Ground-state bootstrap of a circuit of six Josephson junctions on three islands

Superconducting islands 1, 2 and 3 and the ground, 0, are joined by the junctions 1–0 (area 2), 1–2 (flux phase π), 1–3 (area 0.5, flux phase π), 2–0, 2–3 (flux phase π) and 3–0 (area 0.5). A junction of the default area, 1, has capacitance C and Josephson energy 2, in units of e²/2C. H = 4nᵀc⁻¹n + V, where c is the capacitance matrix in units of C, nⱼ = −i ∂/∂φⱼ counts Cooper pairs, with no cut-off, and
  V = −4 cos φ₁ − 2 cos φ₂ − cos φ₃ + cos(φ₁ − φ₃) + 2 cos(φ₁ − φ₂) + 2 cos(φ₂ − φ₃).
Bound the ground energy E₀ on both sides.

Bounds, including derived ones, are rounded outwards (lower ones down, upper ones up). Gaps and growth factors come from the printed numbers.

Here c = [3.5, −1, −0.5; −1, 3, −1; −0.5, −1, 2], so the charging energy is (80n₁² + 80n₁n₂ + 80n₁n₃ + 108n₂² + 128n₂n₃ + 152n₃²)/55. The ground state is invariant under (φ₁, φ₂, φ₃) → (−φ₁, −φ₂, −φ₃). For an angle θ, write i[H, θ] = 2κm with [θ, m] = i, and V′ = i[m, V]. The stationarity of m sin tθ is the recursion 2κt⟨m cos tθ m⟩ = ⟨V′ sin tθ⟩ − ½κt³⟨cos tθ⟩. For instance, at t = 1:
  θ = φ₁: κ = 16/11, m = n₁ + 0.5n₂ + 0.5n₃, V′ = 4 sin φ₁ + sin φ₂ + 0.5 sin φ₃ − 0.5 sin(φ₁ − φ₃) − sin(φ₁ − φ₂)
    ⟨m cos θ m⟩ = (88 − 32⟨cos φ₁⟩ − 22⟨cos φ₂⟩ − 11⟨cos φ₃⟩ − 88⟨cos 2φ₁⟩ − 22⟨cos(φ₁ + φ₂)⟩ − 11⟨cos(φ₁ + φ₃)⟩ + 11⟨cos(φ₁ − φ₃)⟩ + 22⟨cos(φ₁ − φ₂)⟩ + 11⟨cos(2φ₁ − φ₃)⟩ + 22⟨cos(2φ₁ − φ₂)⟩)/128
  θ = φ₁ − φ₃: κ = 152/55, m = (5n₁ − 3n₂ − 14n₃)/19, V′ = (20 sin φ₁ − 6 sin φ₂ − 14 sin φ₃ − 19 sin(φ₁ − φ₃) − 16 sin(φ₁ − φ₂) − 22 sin(φ₂ − φ₃))/19
    ⟨m cos θ m⟩ = (−1045 + 770⟨cos φ₁⟩ + 1100⟨cos φ₃⟩ − 2888⟨cos(φ₁ − φ₃)⟩ − 1210⟨cos(φ₁ − φ₂)⟩ − 880⟨cos(φ₂ − φ₃)⟩ − 1100⟨cos(2φ₁ − φ₃)⟩ + 330⟨cos(φ₁ + φ₂ − φ₃)⟩ − 770⟨cos(φ₁ − 2φ₃)⟩ − 330⟨cos(φ₁ − φ₂ − φ₃)⟩ + 1045⟨cos(2φ₁ − 2φ₃)⟩ + 880⟨cos(2φ₁ − φ₂ − φ₃)⟩ + 1210⟨cos(φ₁ + φ₂ − 2φ₃)⟩)/11552

For a real periodic F, H is the local energy ε = (H exp F)/exp F plus a positive form in the operators ∂ⱼ − ∂ⱼF. Take
  F = 1.01 cos φ₁ + 0.36 cos φ₂ + 0.12 cos φ₃ − 0.12 cos(φ₁ − φ₃) − 0.36 cos(φ₁ − φ₂) − 0.48 cos(φ₂ − φ₃)
  ∂₁F = −1.01 sin φ₁ + 0.12 sin(φ₁ − φ₃) + 0.36 sin(φ₁ − φ₂)
  ∂₂F = −0.36 sin φ₂ − 0.36 sin(φ₁ − φ₂) + 0.48 sin(φ₂ − φ₃)
  ∂₃F = −0.12 sin φ₃ − 0.12 sin(φ₁ − φ₃) − 0.48 sin(φ₂ − φ₃)
  ε = (−90245 − 160968 cos φ₁ − 64384 cos φ₂ − 30386 cos φ₃ + 51005 cos 2φ₁ + 18180 cos(φ₁ + φ₂) + 6060 cos(φ₁ + φ₃) + 30386 cos(φ₁ − φ₃) + 64384 cos(φ₁ − φ₂) + 8748 cos 2φ₂ + 3456 cos(φ₂ + φ₃) + 51388 cos(φ₂ − φ₃) + 1368 cos 2φ₃ − 6060 cos(2φ₁ − φ₃) − 18180 cos(2φ₁ − φ₂) + 1296 cos(φ₁ + φ₂ − φ₃) − 2016 cos(φ₁ − 2φ₃) + 1296 cos(φ₁ − φ₂ + φ₃) − 2592 cos(φ₁ − φ₂ − φ₃) − 11016 cos(φ₁ − 2φ₂) − 9504 cos(2φ₂ − φ₃) − 6336 cos(φ₂ − 2φ₃) + 1368 cos(2φ₁ − 2φ₃) + 3456 cos(2φ₁ − φ₂ − φ₃) + 8748 cos(2φ₁ − 2φ₂) + 6336 cos(φ₁ + φ₂ − 2φ₃) + 9504 cos(φ₁ − 2φ₂ + φ₃) + 19008 cos(2φ₂ − 2φ₃))/68750
A sum of squares proves ε ≥ −3.59, so E₀ ≥ −3.59.

At level L, an operator O combines products of up to L of V's exponentials, and of up to L − 1 with one nⱼ. Every state has ⟨O†O⟩ ≥ 0, and the ground state is stationary and has ⟨O†[H, O]⟩ ≥ 0 too. The least and greatest ⟨H⟩ that they allow bound E₀, by exactly checked semidefinite duals. The gap is from the lower bound to the best trial energy, relative to the zero-point energy, E₀ − min V ≈ 2.94.

L | operators | lower, from ⟨O†O⟩ alone | lower | upper | gap | seconds
1 | 16 | −3.63 | −3.46 | none | 0.094 | 0.1
2 | 94 | −3.216 | −3.1883 | −1.81 | 0.0015 | 28

Trial states give E₀ ≤ −2.46 (a product state) and E₀ ≤ −3.1840 (all |nⱼ| ≤ 9). The bootstrap's upper bound can't pass about −2.77, the ground energy with n shifted by (0.5, 0, 0.5), whose commutators are the same. With constraints left out at level 2:

restriction | lower | distance from the best trial energy grows by
only multiples of one term's angle | −3.1933 | ×2.2
no new operator uses φ₂ | −3.1923 | ×1.9
no new operator uses φ₂ − φ₃ | −3.234 | ×12

The constraints bound other means too. The last two columns are uncertified.

mean of | certified at level 2, with ⟨H⟩ ≤ the trial energy | an optimum of ⟨O†O⟩ ≥ 0 at level 1 | product state
cos φ₁ | [0.750, 0.764] | 0.75 | 0.77
cos(φ₁ − φ₂) | [−0.089, −0.053] | −0.12 | 0.28
cos(φ₁ − φ₃) | [0.001, 0.031] | 0.039 | −0.13
cos φ₂ | [0.053, 0.089] | 0.12 | 0.36

The mean of cos(φ₁ − φ₃) is provably positive, so that term is frustrated. O = 0.6 sin φ₁ − sin φ₂ + 0.3 sin φ₃ − 0.3 sin(φ₁ − φ₃) + sin(φ₁ − φ₂) has zero mean, ⟨O[H, O]⟩ ≤ 4.082 and ⟨O²⟩ ≥ 2.843, so E₁ − E₀ ≤ 1.436 (diagonalization gives 1.302). With a flux phase of 0 on junction 2–3 instead, level 2 and a trial state put E₀ in [−3.4742, −3.4678], lower by at least 0.279. The harmonic approximation min V + ½Σω, with min V ≈ −6.125 and ω ≈ 0.71, 3.08, 3.38, gives −2.54, which is provably too high.